Eight spin-polarized electrons on Haldane's sphere at 2l = 21 with Coulomb repulsion in graphene's n = 1 level

N = 8 spin-polarized electrons share the 22 orbitals of one Landau level on a sphere, a finite shell with l = 21/2. That is the value 2l = 3 N − 3 of Laughlin's ν = 1/3 state. With n_m the number of pairs of angular momentum 2l − m (m odd), and Haldane's pseudopotentials V_m as coefficients,
H = 0.5412 n₁ + 0.3312 n₃ + 0.2599 n₅ + 0.225 n₇ + 0.204 n₉ + 0.1901 n₁₁ + 0.1805 n₁₃ + 0.1739 n₁₅ + 0.1695 n₁₇ + 0.1669 n₁₉ + 0.1658 n₂₁.
These are the rounded values for 1/r (in units of e²/εℓ) in graphene's n = 1 level (equal parts of n = 0 and n = 1), with r the chord in magnetic lengths ℓ and radius √10. There is no neutralizing background. Bound the ground-state energy E.

Bounds are rounded outwards (lower ones down, upper ones up), and the certificate's constant down. Gaps come from the printed numbers, and the shares of the excess are rounded to sum to 100%.

The 11 numbers n_m ≥ 0 sum to 28. Spread evenly over the pair states they give 8.060, the mean energy of all 319,770 states. The occupations 1000000111110000000110 of the L_z orbitals give E ≤ 7.295. An unrestricted determinant (0.1 s) gives E ≤ 7.135. The best vector in 8,512 occupation states (0.2 s) gives E ≤ 6.858. Gaps to the best upper bound are given as shares of the 1.202 gained below that mean.

Minimizing ⟨H⟩ over mean n_m, under conditions that every state obeys, bounds E from below. The rank-k density multipole has the square G_k = 8 + 2 Σ R_k(m) n_m ≥ 0, where the 6j symbol in R_k(m) = 22(−1)^m{21/2 21/2 21−m; 21/2 21/2 k} makes it a polynomial in x = (21 − m)(22 − m)/241.5 − 1: R₁ = x, R₂ = (483 x² + 2 x − 161)/320.
With G₁ alone, the minimum 6.267 has n₇ = 238/9 and n₉ = 14/9, where R₁ ≈ −0.130, −0.354 and G₁ = 0. Dually, with rounded multipliers, every V_m ≥ 0.2372 + 0.0939 R₁, and Σ R_k n_m ≥ −4, so E ≥ 28·0.2372 − 4·0.0939 ≥ 6.266.
With G₁ and G₂ alone, the minimum 6.627 has n₅ ≈ 20.16, n₇ = 46/31 and n₂₁ = 108/17, where R₂ ≈ −0.478, −0.478, 1.000 and G₁ = G₂ = 0. Dually, again with rounded multipliers, every V_m ≥ 0.2618 + 0.1359 R₁ + 0.0399 R₂, so E ≥ 28·0.2618 − 4·0.1758 ≥ 6.627.
With G₁, …, G₃ alone, the minimum 6.773 has n₃ ≈ 4.59, n₅ ≈ 13.25, n₁₃ ≈ 6.55 and n₁₅ ≈ 3.62, where R₃ ≈ −0.454, −0.198, 0.197, −0.163 and G₁ = G₂ = G₃ = 0.
Each row gives the bound, and the multipole that its minimum violates most, both from unrounded n_m.
conditions | E ≥ | gap | worst multipole | time
G_k, k ≤ 1 | 6.267 | 49% | G₂ = −18 | <1 ms
G_k, k ≤ 2 | 6.627 | 19% | G₁₃ = −17 | <1 ms
G_k, k ≤ 3 | 6.773 | 7.1% | G₁₂ = −3.3 | <1 ms
G_k, k ≤ 4 | 6.773 | 7.1% | G₁₂ = −3.3 | <1 ms
G_k, k ≤ 5 | 6.773 | 7.1% | G₁₂ = −3.3 | <1 ms
G_k, k ≤ 6 | 6.773 | 7.1% | G₁₂ = −3.3 | <1 ms
G_k, k ≤ 8 | 6.773 | 7.1% | G₁₂ = −3.3 | 1 ms
G_k, k ≤ 10 | 6.773 | 7.1% | G₁₂ = −3.3 | 1 ms
G_k, k ≤ 12 | 6.776 | 6.8% | G₁₃ = −0.24 | 2 ms
G_k, k ≤ 16 | 6.776 | 6.8% | all ≥ 0 | 5 ms
Onsager's choice, subtracting the potential's own multipole expansion, gives 6.467 (gap 33%).

A rounded certificate for the full linear program subtracts
0.095 G₁ + 0.045 G₂ + 0.014 G₃ + 0.001 G₁₂ + 0.003 G₁₃
from H, leaving the constant −1.26400 and pair energies ≥ 0.28688. So E ≥ 28·0.28688 − 1.26400 ≥ 6.768. The best trial state's excess of 0.090 over that sits, by unrounded values, in G₃ (37%), G₂ (22%), G₁₃ (14%), n₁₇ (7%), G₁₂ (4%) and n₉ (4%), with the other 12% in smaller terms. The unrounded certificate, which isn't printed, proves the stronger 6.776.

For cubic O, O†O + OO† has no three-body part, so it constrains the n_m too. Its positivity for O = a†a†a† (T1: 27 blocks up to 4×4, 40 ms) gives 6.777 (gap 6.7%). Adding O = a†a†a (T2: 31 blocks up to 11×11, 80 ms) gives 6.838 (gap 1.7%). In all, 6.838 ≤ E ≤ 6.858, with the lower bound from the run with T2, whose own certificate isn't printed.

The mean n_m for m ≤ 19 at each optimum, and the structure factor from all the unrounded n_m (uncertified):
m | x | spread evenly | linear program | + T1, T2 | best trial
1 | 0.74 | 4.97 | 0 | 0.00 | 0.02
3 | 0.42 | 4.48 | 4.78 | 7.36 | 7.88
5 | 0.13 | 4.00 | 12.67 | 6.19 | 5.16
7 | −0.13 | 3.52 | 0.31 | 3.28 | 3.22
9 | −0.35 | 3.03 | 0 | 2.19 | 2.79
11 | −0.54 | 2.55 | 1.51 | 2.39 | 2.69
13 | −0.70 | 2.06 | 3.91 | 2.57 | 2.43
15 | −0.83 | 1.58 | 4.83 | 2.09 | 1.89
17 | −0.92 | 1.09 | 0 | 1.29 | 1.21
19 | −0.98 | 0.61 | 0 | 0.55 | 0.60
G_k/8 for k = 1, …, 12, linear program: 0, 0, 0, 1.06, 2.87, 0.38, 0.36, 1.06, 1.19, 1.51, 0.27, 0.
+ T1, T2: 0.00, 0.04, 0.21, 1.08, 1.73, 1.24, 1.04, 0.88, 0.72, 0.58, 0.48, 0.42.
Best trial: 0.00, 0.05, 0.30, 0.97, 1.60, 1.42, 1.11, 0.83, 0.62, 0.50, 0.45, 0.46.

Adding ⟨H⟩ ≤ 6.858 and extremizing each quantity proves that every ground state has ⟨n₁⟩ ≤ 0.21, 6.74 ≤ ⟨n₃⟩ ≤ 8.26, 8.14 ≤ ⟨G₅⟩ ≤ 18.54 and G₁ ≤ 0.214. As L(L + 1) = 120.75 G₁, its angular momentum is L ≤ 4, out of a possible 56.